Bounding an observable with 2-RDM conditions: 8 electrons in 6 orbitals of ethenethiol with its C2–S–H7 angle at 135°

Ethenethiol (C₂H₄S, SMILES C=CS, with its heavy atoms numbered from the left), with its C2–S–H7 angle set to 135°. Bond lengths in Å: C2–S 1.75; S–H7 1.33. We keep 8 electrons in 6 localized RHF/6-31G* orbitals, and freeze the other 24. Filled in the mean field: 1 = σ(C2–S), 2 = σ(S–H7), 3 = sp(S), 4 = p(S). Empty: 5 = σ*(S–H7), 6 = σ*(C2–S).

H = Σ h_pq E_pq + ½ Σ (pq|rs)(E_pq E_rs − δ_qr E_ps), where E_pq = a_p†a_q + b_p†b_q, and a and b annihilate up and down electrons. Our bounds are for this finite model, defined by these rounded integrals, with h_pq = h_qp, (pq|rs) = (qp|rs) = (rs|pq) and all others zero. Repulsion integrals under 15 were replaced by their mean field. All energies are in millihartree.
h11 = −3568, h22 = −3519, h33 = −3423, h44 = −3159, h55 = −2701, h66 = −2642, h12 = −98, h13 = −212, h15 = 16, h16 = 357, h23 = −245, h25 = −373, h26 = 27, h35 = −42, h36 = 44, h56 = 68
(11|11) = 639, (11|22) = 335, (11|33) = 370, (11|44) = 400, (11|55) = 337, (11|66) = 551, (22|22) = 629, (22|33) = 371, (22|44) = 392, (22|55) = 557, (22|66) = 329, (33|33) = 582, (33|44) = 436, (33|55) = 381, (33|66) = 370, (44|44) = 454, (44|55) = 375, (44|66) = 373, (55|55) = 550, (55|66) = 327, (66|66) = 538
(13|13) = 16, (14|14) = 32, (15|15) = 18, (16|16) = 129, (23|23) = 17, (24|24) = 29, (25|25) = 135, (26|26) = 18, (34|34) = 67, (35|35) = 34, (36|36) = 32, (45|45) = 20, (46|46) = 19, (56|56) = 16
(11|12) = 16, (11|13) = 26, (11|15) = −21, (11|16) = 30, (11|25) = 74, (11|26) = −34, (11|35) = −25, (11|36) = −54, (22|15) = 36, (22|16) = −74, (22|23) = 31, (22|25) = −27, (22|35) = 53, (22|36) = 24, (33|15) = −24, (33|16) = −73, (33|23) = 15, (33|25) = 74, (33|26) = 21, (33|56) = 41, (44|13) = 19, (44|16) = −66, (44|23) = 20, (44|25) = 71, (55|15) = 25, (55|16) = −66, (55|23) = 17, (55|25) = −57, (55|35) = 38, (66|15) = −17, (66|16) = 60, (66|25) = 65, (66|26) = −22, (66|36) = −39
(12|25) = 20, (13|36) = −18, (14|34) = 23, (14|46) = −20, (16|25) = −19, (23|35) = 19, (24|34) = 23, (24|45) = 21, (34|45) = 15, (34|46) = −16, (35|36) = 24

We want two-sided bounds on A = d2, the probability that σ(S–H7) is doubly occupied, in the lowest singlet. Which conditions matter for it? The variational 2-RDM (two-electron reduced density matrix) lower bound, or bootstrap, is a semidefinite program. Its unknowns are the one- and two-body moments (expectation values), and it minimizes ⟨H⟩ under conditions that the true state meets. The moments that it finds, the minimizer, need not be those of any state. They can be taken real, and averaged over spin rotations and the changes of orbitals' signs that leave H unchanged. We start with the sum rules ⟨N⟩ = 8, ⟨E_pq N⟩ = 8⟨E_pq⟩ and ⟨S²⟩ = 0, and with ⟨O†O⟩ ≥ 0 for every O that removes two electrons (the P condition), adds two (Q) or moves one (G). To bound A, we minimize ⟨A⟩ or ⟨−A⟩ instead, with the ceiling ⟨H⟩ ≤ −16167.15, which is just above the energy of CISD (up to two electrons moved from 222200). We build several such CI states with the help of the exact eigenvector, and pick one with a small error. At each step we try further conditions, going on to larger ones, up to a limit, if none gains much. We shortlist them by their results, and from that list keep the cheapest that narrows the range at least three quarters as much as the best. Tables also give the gain in the energy bound.

For orbital 1, say, α1 = a1†a1, β1 = b1†b1, α1′ = 1 − α1, n1 = E11, m1 = 2 − n1, S1 is its spin, and z1, s1 and d1 project on zero, single and double occupation. A configuration lists the number of electrons in each orbital. We compare with a trial state, here the lowest singlet eigenvector, at −16167.453. Its main configurations, with their weights rounded down, are 222200 98.0%, 202220 0.87%, 022202 0.71%, 211220 0.04%, 220220 0.04%, 121202 0.04%. Numbers are computed in floating point unless they are called proved. Proved bounds are rounded outwards. Unproved energies and gains can be off by 1 in their last digit, as we round them so that they add up. Working uses the printed numbers, an expectation value given without working uses the unrounded moments, and a 0 may be a small number rounded.

The trial state has ⟨A⟩ = 0.99005. Adding λA to H, made Hermitian, would change its energy by λ⟨A⟩ − ½χλ² to second order, with χ = 0.0155 per hartree. So actual states with a small extra energy g can shift ⟨A⟩ by about √(2χg). P, Q and G bound the energy by −16168.558, which is g = 1.408 below the ceiling, and that suggests a range of ±0.00661. Diagonalizing H + λA for all λ shows that actual singlet states within that g shift it by −0.00777 and +0.00546 at most.

Step 1. The range is 0.98177 to 0.99528, a width of 0.01351. We always look at the end that is further from the trial state's value. Here that is the lower end, the minimizer of ⟨A⟩. We show a few of the moments, rounded, in units of 10⁻⁴. We mostly pick ones that differ a lot from the trial state's, or that A or a test below depends on.
moment | meaning | trial state | minimizer
d2 | σ(S–H7) doubly occupied | 9900 | 9818
m2 | holes in σ(S–H7) | 190 | 342
n5 | electrons in σ*(S–H7) | 214 | 377
m1n6 | holes in σ(C2–S) times electrons in σ*(C2–S) | 305 | 330
E32 | an electron from σ(S–H7) to sp(S) | 36 | 79
E52² | a pair from σ(S–H7) to σ*(S–H7) | −1871 | −2443
E65² | a pair from σ*(S–H7) to σ*(C2–S) | 47 | 117
Against the trial state, the minimizer changes the terms of H that move no electrons by +13.82. Among the others, it saves most on moving a pair from σ(S–H7) to σ*(S–H7) (−7.73).
With K = n5 + n6 electrons excited, ⟨K(K − 1)⟩/⟨K⟩ would be 1 for double excitations alone. It is 1.01 in the trial state and 1.43 in the minimizer, whose excitations come in larger bunches.

To find the numbered tests, we scan thousands of simple inequalities at the minimizer, and pick a few that it breaks, favouring short ones with a large estimated gain.

Erdahl's T1 condition is ⟨O†O + OO†⟩ ≥ 0 for any sum O of products of three annihilators. The three-body terms cancel.
(1) This tests the amplitude for moving a pair from σ*(S–H7) to σ*(C2–S) with the T1 operators u = a1a6b6, v = a1a5b5 and w = a3a6b6, writing (u,v) for ⟨u†v + vu†⟩.
(u,u) = ⟨α1α6β6 + α1′α6′β6′⟩ = ⟨α1′ − α1′α6 − α1′β6 + α6β6⟩ = 84 − 83 − 82 + 94 = 13
(v,v) = ⟨α1α5β5 + α1′α5′β5′⟩ = ⟨α1′ − α1′α5 − α1′β5 + α5β5⟩ = 84 − 26 − 24 + 182 = 216
(w,w) = ⟨α3α6β6 + α3′α6′β6′⟩ = ⟨α3′ − α3′α6 − α3′β6 + α6β6⟩ = 29 − 20 − 18 + 94 = 85
(u,v) = ⟨a6†b6†b5a5⟩ = 58
(u,w) = ⟨−a3†a1 + a3†a1α6 + a3†a1β6⟩ = −16 + 17 + 17 = 18
(v,w) = 0
For O = 4u − v − w, (O,O) = 16(13) + 216 + 85 − 8(58) − 8(18) + 2(0) = −99, which is impossible. The trial state gives 114.

T2 is like T1, but for products of a creator followed by two annihilators. Braces limit O to some orbitals. Three sets in braces give the orbitals for each of O's three factors. The Brillouin conditions are ⟨[H, E_pq]⟩ = 0, which holds in any eigenstate.
A condition's cost is its number of Lagrange multipliers: one for an equation or inequality, and r(r + 1)/2 for each spin block with r rows, which makes 2034 for P, Q and G.
To search for good orbitals for a type of condition, we estimate the gains of many choices for the end that we look at, solve with up to three of the most promising, and list the best for that end. Other candidates may just take the orbitals of a numbered test. In all we solve with 11 conditions, and list 6.
condition | cost | energy gain | least ⟨A⟩ | greatest ⟨A⟩ | width
(1) alone | 1 | 0.074 | 0.98197 | 0.99520 | 0.01323
(1) with any coefficients | 6 | 0.081 | 0.98199 | 0.99518 | 0.01319
Brillouin conditions | 15 | 0.000 | 0.98181 | 0.99526 | 0.01345
T2 on {1,4} | 39 | 0.002 | 0.98178 | 0.99528 | 0.01350
T1 on {5,6}{5,6}{1,3,6} | 58 | 0.095 | 0.98207 | 0.99517 | 0.01310
T2 on {1,5,6}†{1}{2,5,6} | 216 | 0.246 | 0.98269 | 0.99500 | 0.01231
The Brillouin conditions close 0% of the energy gap, and under 1% of the range. We keep T2 on {1,5,6}†{1}{2,5,6}.

Step 2. We look at the lower end, the minimizer of ⟨A⟩. The unit is now 10⁻⁵.
moment | meaning | trial state | minimizer
d2 | σ(S–H7) doubly occupied | 99005 | 98269
m2 | holes in σ(S–H7) | 1904 | 3241
n5 | electrons in σ*(S–H7) | 2141 | 3542
z1 | σ(C2–S) empty | 743 | 789
E52² | a pair from σ(S–H7) to σ*(S–H7) | −18711 | −23882
⟨K(K − 1)⟩/⟨K⟩ is 1.20, against 1.01 in the trial state.

(2) This tests the amplitude for moving an electron from σ(C2–S) to sp(S) with the T2 operators u = b1†a1a6, v = b6†a1a6 and w = b1†a3a6.
(u,u) = ⟨α1β1′α6 + α1′β1α6′⟩ = ⟨α1′ − α1′β1′ − α1′α6 + β1′α6⟩ = 837 − 789 − 827 + 807 = 28
(v,v) = ⟨α1α6β6′ + α1′α6′β6⟩ = ⟨α6 − α1′α6 + α1′β6 − α6β6⟩ = 1035 − 827 + 807 − 930 = 85
(w,w) = ⟨β1′α3α6 + β1α3′α6′⟩ = ⟨α3′ − β1′α3′ + β1′α6 − α3′α6⟩ = 287 − 57 + 807 − 172 = 865
(u,v) = ⟨b6†b1α1′ − b6†b1α6⟩ = −53 − (−95) = 42
(u,w) = ⟨−a3†a1 + a3†a1β1′ + a3†a1α6⟩ = −200 + 149 + 208 = 157
(v,w) = ⟨−a3†b6†b1a1⟩ = 61
For O = 6u − 2v − w, (O,O) = 36(28) + 4(85) + 865 − 24(42) − 12(157) + 4(61) = −435, which is impossible. The trial state gives 348.

T2′ extends T2 by letting each of its two squares add its own single annihilators, on any of the same orbitals, to O. Doublet or quartet limits O to that spin. We can ask that a few orbitals have a positive reduced density matrix, with only the electron numbers and spins that the other orbitals can complete. Its higher moments are new unknowns, shared with any other condition on those orbitals. The stability condition is ⟨[O†, [H, O]]⟩ ≥ 0 for every combination O of the E_pq, which keeps N and S and so can't lower the energy.
We solve with 21 conditions, and list 10. From a long list like this one we also drop some at random, but never the best of all for that end.
condition | cost | energy gain | least ⟨A⟩ | greatest ⟨A⟩ | width
Brillouin conditions | 15 | 0.018 | 0.98279 | 0.99497 | 0.01218
T1 on {1,2,3} | 37 | 0.000 | 0.98269 | 0.99500 | 0.01231
T2 on {1,6}†{6}{1,3} | 46 | 0.018 | 0.98274 | 0.99497 | 0.01223
density matrix of {2,5,6} | 91 | 0.124 | 0.98305 | 0.99468 | 0.01163
density matrix of {1,3,6} | 91 | 0.029 | 0.98278 | 0.99495 | 0.01217
quartet T2 on {1,3,5,6}†{1,5,6}{2,5,6} | 300 | 0.144 | 0.98324 | 0.99469 | 0.01145
density matrix of {1,2,5,6} | 507 | 0.547 | 0.98499 | 0.99376 | 0.00877
T2′ on {2,5,6}†{2,3}{5,6} | 606 | 0.072 | 0.98296 | 0.99485 | 0.01189
stability condition | 666 | 0.000 | 0.98269 | 0.99500 | 0.01231
T1 on {1,2,3,5,6} | 875 | 0.266 | 0.98382 | 0.99452 | 0.01070
We keep the density matrix of {1,2,5,6}.

Step 3. We look at the lower end, the minimizer of ⟨A⟩.
moment | meaning | trial state | minimizer
d2 | σ(S–H7) doubly occupied | 99005 | 98499
m2 | holes in σ(S–H7) | 1904 | 2839
n5 | electrons in σ*(S–H7) | 2141 | 3149
z4 | p(S) empty | 50 | 57
E52² | a pair from σ(S–H7) to σ*(S–H7) | −18711 | −22563

(3) X = β4′ + α5 − α4′ takes integer values, so X(X − 1) ≥ 0.
⟨½X(X − 1)⟩ = ⟨α4′ − α4′β4′ − α4′α5 + β4′α5⟩ = 58.7 − 57.2 − 38.3 + 34.1 = −2.7, which is impossible. The trial state gives 0.

(4) The spin of p(S) can't pair fully with σ*(S–H7) and σ*(C2–S) at once. They have spin j ≤ 1, and its product with a spin ½ is at least −(j + 1)/2. So S4·(S5 + S6) ≥ −s4.
⟨s4 + S4·S5 + S4·S6⟩ = 3 + (−6) + (−1) = −4, which is impossible. The trial state gives 0.

A triangle inequality says that the probabilities of an occupation pattern on three spin orbitals and of its opposite have a nonnegative sum.
We solve with 13 conditions, and list 8.
condition | cost | energy gain | least ⟨A⟩ | greatest ⟨A⟩ | width
(4) alone | 1 | 0.002 | 0.98500 | 0.99374 | 0.00874
density matrix of {4,5} | 15 | 0.001 | 0.98500 | 0.99376 | 0.00876
Brillouin conditions | 15 | 0.001 | 0.98502 | 0.99374 | 0.00872
(3) for every choice of orbitals | 30 | 0.002 | 0.98500 | 0.99375 | 0.00875
T2′ on {3,4} | 81 | 0.003 | 0.98500 | 0.99375 | 0.00875
T1 on {2,3,5,6} | 220 | 0.000 | 0.98499 | 0.99376 | 0.00877
all triangle inequalities | 440 | 0.002 | 0.98500 | 0.99375 | 0.00875
density matrix of {2,3,5,6} | 507 | 0.189 | 0.98601 | 0.99329 | 0.00728
We keep the density matrix of {2,3,5,6}.

For comparison, we add whole conditions to P, Q and G in place of ours.
condition | cost | energy gap | width | width with the Brillouin conditions too
all of T1 | 2695 | 0.524 | 0.01022 | 0.01018
all of T2′ | 30201 | 0.008 | 0.00622 | 0.00620

For the conditions that we kept, the Lagrange multipliers write A and −A as constants plus terms with nonnegative expectation values (sum-of-squares certificates, too long to print). Rounding them and the trial state, checking in exact arithmetic and rounding the result outwards proves 0.98600 ≤ ⟨A⟩ ≤ 0.99330.